Casimir bounds for Cr₁₂ as a 12-site fragment of the square lattice

All 12 sites are Cr³⁺ (s = 3/2). H = Σ J Sᵢ·Sⱼ over 15 bonds (model values, cm⁻¹):
J = 20 on 3–6, 7–10
J = 12 on 1–3, 2–3, 2–5, 3–4, 8–11, 9–10, 10–11, 10–12
J = 6 on 4–7, 5–6, 6–7, 6–9, 7–8
Bound E₀, the lowest of its 1.7×10⁷ energies, by splitting H into solvable pieces.

Bounds are rounded outwards (lower ones down, upper ones up). Gaps, the slack and its shares come from the printed numbers.

If H is a sum of pieces, E₀ is at least the sum of their lowest eigenvalues. S(A) sums the spins on the sites A, so S(A)² = Σ s(s+1) + 2Σ Sᵢ·Sⱼ. Two such spins of sizes a and b, coupled to c (written a ⊗ b → c), have S(A)·S(B) = [c(c+1) − a(a+1) − b(b+1)]/2. Images are under (1 12)(2 11)(3 10)(4 9)(5 8)(6 7).

Minimizing each bond, E₀ ≥ −8×12×(3/2)×(3/2 + 1) − 2×20×(3/2)×(3/2 + 1) − 5×6×(3/2)×(3/2 + 1) = −622.5. That would need S₃·S(1,2,4,6) = −4×3.75 = −15, below its minimum −10.5.

A star is a site with some of its neighbours. A linear program shares the couplings among stars:
  3 S₆·S(3,5,7,9) ≥ −3×(3/2)×(6 + 1) = −31.5; likewise S₇·S(4,6,8,10)
  12 S₃·S(1,4,6) ≥ −12×(3/2)×(9/2 + 1) = −99; likewise S₁₀·S(7,9,12)
  3 S₆·S(3,5,9) ≥ −3×(3/2)×(9/2 + 1) = −24.75; likewise S₇·S(4,8,10)
  12 S₂·S(3,5) ≥ −12×(3/2)×(3 + 1) = −72; likewise S₁₁·S(8,10)
  2 S₃·S₆ ≥ −2×(3/2)×(3/2 + 1) = −7.5; likewise S₇·S₁₀
Pairs in several pieces get their full J: 12 + 2×3 + 2 = 20 on 3–6; 2×3 = 6 on 4–7, 5–6, 6–7 (and pairs equivalent by symmetry). So E₀ ≥ −2×31.5 − 2×99 − 2×24.75 − 2×72 − 2×7.5 = −469.5. Bicliques such as S(2,6)·S(3,5) gain nothing.

Any state's mean energy bounds E₀ from above. A collinear state with 3, 5, 7, 9, 11, 12 down satisfies every bond and gives −2×45 − 8×27 − 5×13.5 = −373.5. In a coupled state Sᵢ acts as gᵢS(A) (projection theorem), with g = 1 at first. Joining A to B adds the energy K times the product S(A)·S(B), where K = Σ J gᵢgⱼ over the bonds between them:
  Align S(1,2,4,6) to 6: g = 1/4.
  Align S(3,5) to 3: g = 1/2.
  Align S(7,9,11,12) to 6: g = 1/4.
  Align S(8,10) to 3: g = 1/2.
  S(7,9,11,12) with S(8,10), 6 ⊗ 3 → 3: product (12 − 42 − 12)/2 = −21, K = 6×(1/4)×(1/2) + 20×(1/4)×(1/2) + 4×12×(1/4)×(1/2) = 9.25, energy −194.25; g scales by (42 − 21)/12 = 7/4 and −3/4.
  S(3,5) with S(7…12), 3 ⊗ 3 → 6: product (42 − 12 − 12)/2 = 9, K = 0, energy 0; g scales by 1/2 and 1/2.
  S(1,2,4,6) with S(3,5,7…12), 6 ⊗ 6 → 0: product (0 − 42 − 42)/2 = −42, K = 4×12×(1/4)×(1/4) + 3×6×(7/32)×(1/4) + 20×(1/4)×(1/4) + 6×(1/4)×(1/4) = 359/64, energy −7539/32.
So E₀ ≤ −194.25 − 7539/32 = −13755/32, with S = 0.

method | certified E₀ | relative gap to −440.86
15 bonds | ≥ −622.50 | 41%
+ 50 stars | ≥ −469.50 | 6.5%
+ 4 bicliques | ≥ −469.50 | 6.5%
+ mixtures of S(A)², S(B)², S(A)·S(B) on pairs, ≤ 6 connected sites, stars or bicliques (0.2 s) | ≥ −469.50 | 6.5%
SDP, ⟨O†O⟩ ≥ 0 for O linear in the spins (36 moments, <0.1 s) | ≥ −622.51 | 41%
SDP, O quadratic (1167 moments, 1 s) | ≥ −441.71 | 0.19%
collinear | ≤ −373.50 | 15%
coupled | ≤ −429.84 | 2.5%
matrix-product state (80 multiplets kept, S = 0, 1 s) | ≤ −440.86 | 0

Uncertified ⟨Sᵢ·Sⱼ⟩, averaged over images, in the matrix-product state (coupled state in brackets): −2.63 (−2.63) on 1–3, −2.40 (−2.63) on 2–3, −3.17 (−2.63) on 2–5, −2.54 (−2.63) on 3–4, −2.74 (−2.63) on 3–6, −2.58 (−2.30) on 4–7, −2.39 (−2.63) on 5–6, −2.29 (−2.30) on 6–7. The last split's slack, −440.86 + 469.5 = 28.64, divides among its pieces by how far their means in that state (from unrounded correlations) exceed their minima:
piece | mean | minimum | share with images
12 S₂·S(3,5) | −66.87 | −72 | 36%
12 S₃·S(1,4,6) | −94.96 | −99 | 28%
2 S₃·S₆ | −5.5 | −7.5 | 14%
3 S₆·S(3,5,9) | −23.1 | −24.75 | 12%
3 S₆·S(3,5,7,9) | −30.0 | −31.5 | 10%